Extinction rate of a population with double branching, hopping and erosion

Each site of an infinite chain is empty (0) or holds a particle (1). Strings of adjacent sites change as follows:
1 → 0 at rate 1
010 → 111 at rate 0.75
10 → 01 and 01 → 10 at rate 2 each
10 → 00 and 01 → 00 at rate 0.5 each
Bound the gap α above the empty state: the supremum of the rates at which the mean particle number decays exponentially from every finite start.

Bounds are rounded outwards (lower ones down, upper ones up). Percentages come from the printed bounds.

Let [w] count the occurrences of a pattern w, with * for any site, and let a prime denote the expected rate of change. Empty sites can be eliminated, as in [10] = [1] − [11]. Then
[1]′ = −0.5[1] − 2[11] + 1.5[111]
[11]′ = 1.5[1] − 10[11] + 5.5[1*1] + [111] − 0.75[1*11] − 0.75[11*1] + 1.5[1111]
[1*1]′ = 0.75[1] + 2.5[11] − 12[1*1] + 1.75[111] + 5.5[1**1] − 0.25[1*11] − 0.25[11*1] − 0.75[1**11] + 0.75[1*111] − 0.75[11**1] + 0.75[111*1]
[111]′ = 0.75[1] − 1.5[11] + 1.5[1*1] − 8.75[111] + 2[1*11] + 2[11*1] + [1111] − 1.5[11*11] + 1.5[11111]

Lower bounds. These equations need not close. It is enough to find a combination F, at least a multiple of the particle number, with F′ ≤ −γF in every finite configuration; then α ≥ γ.
- F = [1] has F′ = −0.5[1] − 2[11] + 1.5[111]. On the configurations 1, 11, 101, 111, 1001, 1011, 1101, 1111, −F′/F is 0.50, 1.50, 0.50, 1.33, 0.50, 1.17, 1.17, 1.25. In general −F′ − 0.5F = 0.5[11] + 1.5[011] ≥ 0, so α ≥ 0.5.
- F = 50[1] − 9[11] = 41[1] + 9[01] has F′ = −38.5[1] − 10[11] − 49.5[1*1] + 66[111] + 6.75[1*11] + 6.75[11*1] − 13.5[1111]. On the configurations 1, 11, 101, 111, 1001, 1011, 1101, 1111, −F′/F is 0.77, 0.96, 1.27, 0.90, 0.77, 1.19, 1.19, 0.87. In general −F′ − 0.77F = 0.43[11] + 9.75[011] + 42.75[101] + 6.75[0011] + 6.75[0101] ≥ 0, so α ≥ 0.77.
- F = 30[1] − 8[11] − 3[1*1] + 5[111] = 24[1] + [01] + 3[001] + 2[010] has F′ = −25.5[1] + 5[11] − 0.5[1*1] − 12[111] − 16.5[1**1] + 16.75[1*11] + 16.75[11*1] − 7[1111] + 2.25[1**11] − 2.25[1*111] + 2.25[11**1] − 7.5[11*11] − 2.25[111*1] + 7.5[11111]. On the configurations 1, 11, 101, 111, 1001, 1011, 1101, 1111, −F′/F is 0.85, 0.88, 0.90, 1.04, 1.13, 0.91, 0.91, 1.02. In general −F′ − 0.85F = 1.8[11] + 2.8[101] + 0.8[111] + 10[0111] + 12[1001] + 2.25[01001] + 0.25[01010] + 2.25[10010] + 2.75[11011] ≥ 0, so α ≥ 0.85.

Upper bounds. Ending the process once its particles span more than 3 sites only speeds the decay. The shapes 1, 11, 101, 111 then have the generator G = [[−2.75,0,0,0.75], [3,−7,4,0], [4,4,−13.5,0], [0,3,1,−8]]. The vector f = (8, 10, 6, 6) has −Gf = (17.5, 22, 9, 12) ≤ 2.20f, so α ≤ 2.20. Widths 2, 4, 6, 9, 12 with f optimized give 2.76, 1.69, 1.25, 1.026, 0.966 (the last in 4 s).

An F with F′ ≥ −γF likewise gives α ≤ γ. Linear programs over the patterns up to each length, verified in integers, give:
length | α ≥ | α ≤ | seconds
1 | 0.500 | 1.50 | 0.2
2 | 0.775 | 1.40 | 0.2
3 | 0.886 | 1.16 | 0.2
4 | 0.924 | 1.08 | 0.2
5 | 0.934 | 1.024 | 0.4
6 | 0.937 | 0.994 | 0.8
8 | 0.939 | 0.963 | 14

So 0.939 ≤ α ≤ 0.963, a width of 2.5% of the upper bound. Counts of single sites reach 52% of the upper bound.